Concavity in a coupling for the spin-3/2 XXZ model on an open chain of three sites

The bonds ⟨ij⟩ are 1–2, 2–3. H = Σ J [SᵢˣSⱼˣ + SᵢʸSⱼʸ + Δ SᵢᶻSⱼᶻ], in the sector whose total Sᶻ is N below its maximum. Bound the lowest eigenvalue E(Δ) over the whole range given, and at its midpoint the ground-state mean O of dH/dΔ, which is Σ J SᵢᶻSⱼᶻ.
  (a) N = 4; J = 4; −1 ≤ Δ ≤ 1
  (b) N = 4; J = 4; 3 ≤ Δ ≤ 5
  (c) N = 4; J = 4; −3/2 ≤ Δ ≤ 1/2

Bounds are rounded outwards (lower ones down, upper ones up). Percentages come from the rounded numbers as printed.

(a) Turn site 2 by π about z, which reverses the sign of the transverse terms (Marshall). Label each site by its number m of steps down from Sᶻ = 3/2, and write each coefficient as ψ times the root of the product of the binomial coefficients C(3, m). No off-diagonal element is positive, so by Perron–Frobenius some ground state is nonnegative and has every symmetry. Up to the site permutation (1 3), the amplitudes (with their weights) are ψ₁ on 310 (6), ψ₂ on 301 (6), ψ₃ on 220 (18), ψ₄ on 211 (54), ψ₅ on 202 (9), ψ₆ on 130 (6), ψ₇ on 121 (27). The weight w counts the configurations that share an amplitude, times that product. H is symmetric for the squared norm Σ wψ², and ⟨H⟩ = Σ wψ(Hψ)/Σ wψ². On the amplitudes, H acts as
  (Hψ)₁ = −6ψ₂ − 12ψ₃
  (Hψ)₂ = −6ψ₁ − 6Δψ₂ − 18ψ₄
  (Hψ)₃ = −4ψ₁ − 2Δψ₃ − 12ψ₄ − 4ψ₆
  (Hψ)₄ = −2ψ₂ − 4ψ₃ − 4ψ₅ − 8ψ₇
  (Hψ)₅ = −24ψ₄ − 6Δψ₅
  (Hψ)₆ = −12ψ₃ − 12Δψ₆ − 18ψ₇
  (Hψ)₇ = −16ψ₄ − 4ψ₆ − 2Δψ₇

For any positive ψ, the lowest level is a weighted average of the entry-by-entry ratios Hψ/ψ, as the overlap of ψ with that nonnegative ground state shows. So the least ratio is a lower bound (Barta). Barta's bound at the two ends:
  at Δ = −1, ψ = (1, 1, 1, 1, 1, 1, 1) gives Hψ = (−18, −18, −18, −18, −18, −18, −18) and E ≥ −18
  at Δ = 1, ψ = (3, 4, 4, 3, 4, 10, 4) gives Hψ = (−72, −96, −96, −72, −96, −240, −96) and E ≥ −24
A minimum of linear functions is concave, so in between E lies above the chord through these bounds: E ≥ −21 − 3Δ.

The trial state (9, 11, 10, 9, 11, 15, 10) gives
  E ≤ [−10044 − 14256 − 36720 − 90396 − 21384 − 27000 − 55080 + (−4356 − 3600 − 6534 − 16200 − 5400)Δ]/(486 + 726 + 1800 + 4374 + 1089 + 1350 + 2700) = (−254880 − 36090Δ)/12525,
so −21.000 ≤ E(0) ≤ −20.34. The midpoint's ground state is a trial state at both ends, so E(midpoint ± s) ≤ E(midpoint) ± sO. Thus (−24 + 20.34) ≤ O ≤ (−20.34 + 18), or −3.660 ≤ O ≤ −2.340. Numerically (uncertified) E(0) ≈ −20.354 and O ≈ −2.810, so the range is 47% of |O|.

(b) Now
  (Hψ)₁ = −6ψ₂ − 12ψ₃
  (Hψ)₂ = −6ψ₁ − 6Δψ₂ − 18ψ₄
  (Hψ)₃ = −4ψ₁ − 2Δψ₃ − 12ψ₄ − 4ψ₆
  (Hψ)₄ = −2ψ₂ − 4ψ₃ − 4ψ₅ − 8ψ₇
  (Hψ)₅ = −24ψ₄ − 6Δψ₅
  (Hψ)₆ = −12ψ₃ − 12Δψ₆ − 18ψ₇
  (Hψ)₇ = −16ψ₄ − 4ψ₆ − 2Δψ₇

Barta's bound at the two ends:
  at Δ = 3, ψ = (3, 4, 8, 3, 4, 56, 8) gives Hψ = (−120, −144, −320, −120, −144, −2256, −320) and E ≥ −282/7 ≥ −40.29
  at Δ = 5, ψ = (1, 1, 4, 1, 1, 48, 4) gives Hψ = (−54, −54, −248, −54, −54, −3000, −248) and E ≥ −125/2 = −62.5
The chord gives E ≥ −6.975 − 11.105Δ.

The trial state (0, 0, 1, 0, 0, 11, 1) gives
  E ≤ [−792 − 1980 − 1188 + (−36 − 8712 − 54)Δ]/(18 + 726 + 27) = (−3960 − 8802Δ)/771,
so −51.395 ≤ E(4) ≤ −50.8. The ends then give (−62.5 + 50.8) ≤ O ≤ (−50.8 + 40.29), or −11.700 ≤ O ≤ −10.510. Numerically E(4) ≈ −51.086 and O ≈ −11.183, so the range is 11% of |O|.

(c) Now
  (Hψ)₁ = −6ψ₂ − 12ψ₃
  (Hψ)₂ = −6ψ₁ − 6Δψ₂ − 18ψ₄
  (Hψ)₃ = −4ψ₁ − 2Δψ₃ − 12ψ₄ − 4ψ₆
  (Hψ)₄ = −2ψ₂ − 4ψ₃ − 4ψ₅ − 8ψ₇
  (Hψ)₅ = −24ψ₄ − 6Δψ₅
  (Hψ)₆ = −12ψ₃ − 12Δψ₆ − 18ψ₇
  (Hψ)₇ = −16ψ₄ − 4ψ₆ − 2Δψ₇

Barta's bound at the two ends:
  at Δ = −3/2, ψ = (52, 48, 50, 52, 48, 43, 50) gives Hψ = (−888, −816, −854, −888, −816, −726, −854) and E ≥ −17.08
  at Δ = 1/2, ψ = (15, 19, 18, 15, 19, 34, 18) gives Hψ = (−330, −417, −394, −330, −417, −744, −394) and E ≥ −22
The chord gives E ≥ −20.77 − 2.46Δ.

The trial state (12, 13, 13, 12, 13, 15, 13) gives
  E ≤ [−16848 − 22464 − 58968 − 151632 − 33696 − 35100 − 88452 + (−6084 − 6084 − 9126 − 16200 − 9126)Δ]/(864 + 1014 + 3042 + 7776 + 1521 + 1350 + 4563) = (−407160 − 46620Δ)/20130,
so −19.540 ≤ E(−1/2) ≤ −19.06. The ends then give (−22 + 19.06) ≤ O ≤ (−19.06 + 17.08), or −2.940 ≤ O ≤ −1.980. Numerically E(−1/2) ≈ −19.078 and O ≈ −2.329, so the range is 41% of |O|.